Order of two Bloch levels at k = (1/2, 1/2, 0) in a body-centred tetragonal lattice with space group I4₁/amd

A particle in the infinite continuum has H = −∇² + V, with

V = −C₁ + 0.4 C₂
C₁ = cos x cos z − sin y sin z
C₂ = cos 4z

The coordinates are the phases bᵢ·r of the conventional cell's reciprocal basis, so ∇² = ∂x² + ∂y² + 0.25∂z², with energies in units of ħ²b₁²/2m. Reciprocal vectors G = (h, j, l) have integer entries with h + j + l even, and |G|² = h² + j² + 0.25l².

At Bloch vector k = (1/2, 1/2, 0), sector A is even under (x, y, z) → (−y + π/2, −x + 3π/2, z + π/2), and odd under (−x, −y, −z). Sector B is even under (y + π/2, x + 3π/2, −z + π/2), and odd under (−y + π/2, −x + 3π/2, z + π/2). Bound their lowest levels, E_A and E_B, and Δ = E_B − E_A.

Bounds are rounded outwards (lower ones down, upper ones up). Percentages, and bounds on Δ for this V, come from the printed numbers.

Term by term V ≥ −(1×2 + 0.4×1) = −2.4, and subdividing the cell proves V ≥ v = −1.82.

Sector A has symmetrized waves of kinetic energy 0.5, 0.75, 1.5, …, of which ten are needed.

function | kinetic energy t | mean square
f₁ = sin(x/2 + y/2) | 0.5 | 1/2
f₂ = sin(x/2 − y/2 + z) | 0.75 | 1/2
f₃ = cos(x/2 + y/2) sin 2z | 1.5 | 1/4
f₄ = sin(3x/2 − y/2) + sin(x/2 − 3y/2) | 2.5 | 1
f₅ = sin(3x/2 + y/2 + z) − sin(x/2 + 3y/2 − z) | 2.75 | 1
f₆ = sin(3x/2 + y/2 − z) + sin(x/2 + 3y/2 + z) | 2.75 | 1
f₇ = sin(x/2 − y/2 − 3z) | 2.75 | 1/2
f₈ = sin(3x/2 − y/2 + 2z) − sin(x/2 − 3y/2 + 2z) | 3.5 | 1
f₉ = sin(x/2 + y/2) cos 4z | 4.5 | 1/4
f₁₀ = sin(x/2 − y/2 + 5z) | 6.75 | 1/2

C₁f₁ = −(1/2) f₂ + (1/4) f₅ + (1/4) f₆
C₂f₁ = f₉
Vf₁ = 0.5 f₂ − 0.25 f₅ − 0.25 f₆ + 0.4 f₉
C₁f₂ = −(1/2) f₁ + (1/2) f₃ + (1/4) f₄ + (1/4) f₈
C₂f₂ = (1/2) f₇ + (1/2) f₁₀
Vf₂ = 0.5 f₁ − 0.5 f₃ − 0.25 f₄ + 0.2 f₇ − 0.25 f₈ + 0.2 f₁₀

So f₁ has energy θ = 0.5, and squared couplings (after normalization) w₂ = 0.5² = 0.25, w₅ = 0.25²×2 = 0.125, w₆ = 0.25²×2 = 0.125 and w₉ = 0.4²/2 = 0.08. Orthogonal to f₁ and f₂, H ≥ t + v ≥ 1.5 − 1.82 = −0.32. So E = −0.5 is a lower bound if the Schur complement of H − E on f₁ and f₂ is nonnegative. Each other function lowers that by at most the product of its couplings over t + v − E, which leaves 1/2 × [[a, b], [b, c]], with
a = 1 − 0.25/1.43 − 0.08/3.18 ≥ 0.8
c = 1.25 − 0.125/0.18 − 0.125/1.18 − 0.04/1.43 − 0.125/2.18 − 0.04/5.43 ≥ 0.356
b = 0.5
As a > 0 and ac ≥ b², E_A ≥ −0.5. From above, f₁ + u f₂ has energy (0.5 + u + 0.75 u²)/(1 + u²), and u = −0.78 gives E_A ≤ 0.11.

Sector B starts at t = 0.75, 1.5, 2.5, …, of which eleven are needed.

function | t | mean square
g₁ = sin(x/2 − y/2 − z) | 0.75 | 1/2
g₂ = sin(x/2 + y/2) cos 2z | 1.5 | 1/4
g₃ = sin(3x/2 − y/2) − sin(x/2 − 3y/2) | 2.5 | 1
g₄ = sin(3x/2 + y/2 + z) + sin(x/2 + 3y/2 − z) | 2.75 | 1
g₅ = sin(3x/2 + y/2 − z) − sin(x/2 + 3y/2 + z) | 2.75 | 1
g₆ = sin(x/2 − y/2 + 3z) | 2.75 | 1/2
g₇ = sin(3x/2 − y/2 − 2z) + sin(x/2 − 3y/2 − 2z) | 3.5 | 1
g₈ = sin(3x/2 + y/2 + 3z) − sin(x/2 + 3y/2 − 3z) | 4.75 | 1
g₉ = sin(3x/2 + y/2 − 3z) + sin(x/2 + 3y/2 + 3z) | 4.75 | 1
g₁₀ = sin(x/2 − y/2 − 5z) | 6.75 | 1/2
g₁₁ = sin(x/2 + y/2) cos 6z | 9.5 | 1/4

C₁g₁ = −(1/2) g₂ + (1/4) g₃ + (1/4) g₇
C₂g₁ = (1/2) g₆ + (1/2) g₁₀
Vg₁ = 0.5 g₂ − 0.25 g₃ + 0.2 g₆ − 0.25 g₇ + 0.2 g₁₀
C₁g₂ = −(1/4) g₁ + (1/8) g₄ + (1/8) g₅ − (1/4) g₆ + (1/8) g₈ + (1/8) g₉
C₂g₂ = (1/2) g₂ + (1/2) g₁₁
Vg₂ = 0.25 g₁ + 0.2 g₂ − 0.125 g₄ − 0.125 g₅ + 0.25 g₆ − 0.125 g₈ − 0.125 g₉ + 0.2 g₁₁

Here θ = 0.75, and w₂ = 0.5²/2 = 0.125, w₃ = 0.25²×2 = 0.125, w₆ = 0.2² = 0.04, w₇ = 0.25²×2 = 0.125 and w₁₀ = 0.2² = 0.04. Keeping g₁ and g₂, with E = 0.24 below 2.5 − 1.82:
a = 0.51 − 0.125/0.44 − 0.04/0.69 − 0.125/1.44 − 0.04/4.69 ≥ 0.072
c = 0.73 − 0.125/0.69 − 0.0625/2.69 − 0.02/7.44 ≥ 0.522
|b| = |0.25 − 0.05/0.69| ≤ 0.178
As a > 0 and ac ≥ b², E_B ≥ 0.24. From above, g₁ + u g₂ has energy (0.75 + 0.5 u + 0.85 u²)/(1 + 0.5 u²), and u = −0.47 gives E_B ≤ 0.64.

So far 0.13 ≤ Δ ≤ 1.14, which already puts A lower. Now let P project on a sector's n functions of least kinetic energy, listed above or not. Ritz's upper bound ignores the rest. Schur's lower bound keeps the couplings to them, but lowers V to −1.82 among them. Aronszajn's lowers W = V + 1.82 ≥ 0 to WP(PWP)⁻¹PW, and also bounds the second level, which Temple's inequality needs.

sector | n | Ritz (upper) | Schur | Aronszajn | Temple | (upper − best lower)/splitting | time
A | 1 | 0.50 | −1.23 | −1.10 | no bound | 279% | 5 ms
A | 3 | 0.07 | −0.20 | −0.16 | −0.85 | 40% | 4 ms
A | 7 | −0.019 | −0.083 | −0.076 | −0.215 | 9.9% | 5 ms
A | 18 | −0.0526 | −0.0584 | −0.0581 | −0.0897 | 0.96% | 5 ms
A | 40 | −0.05690 | −0.05701 | −0.05701 | −0.05826 | 0.019% | 9 ms
A | 91 | −0.0569929 | −0.0569943 | −0.0569943 | −0.0570237 | 0.00024% | 20 ms
B | 1 | 0.75 | −0.45 | −0.37 | no bound | 195% | 4 ms
B | 3 | 0.58 | 0.42 | 0.43 | −0.34 | 26% | 5 ms
B | 8 | 0.530 | 0.510 | 0.511 | 0.456 | 3.3% | 5 ms
B | 20 | 0.51713 | 0.51610 | 0.51613 | 0.50977 | 0.17% | 6 ms
B | 49 | 0.516322 | 0.516309 | 0.516309 | 0.516164 | 0.0023% | 10 ms

Hence 0.5733019 ≤ Δ ≤ 0.5733163, and A is lower. Among all the levels at this k (uncertified), E_A is shared by bands 1 and 2 and E_B is shared by bands 3 and 4.

First-order perturbation theory gives Δ = 0.25. Second order gives 0.5 − 0.25/0.25 − 0.25/2.25 − 0.08/4 ≈ −0.631 for A, which is provably too low, by about 100% of |Δ|. For B it gives 0.75 − 0.125/0.75 − 0.125/1.75 − 0.04/2 − 0.125/2.75 − 0.04/6 ≈ 0.440, which is provably too low, by about 13% of |Δ|.

With λV in place of V, the two unrounded second-order sums predict Δ ≈ 0.25 + 0.8209 λ².

λ | predicted | certified Δ
−1 | 1.07 | [0.450, 0.451]
0.25 | 0.301 | [0.292, 0.293]
0.5 | 0.455 | [0.377, 0.378]
1 | 1.07 | [0.573, 0.574]
2 | 3.53 | [1.00, 1.01]
4 | 13.4 | [1.84, 1.85]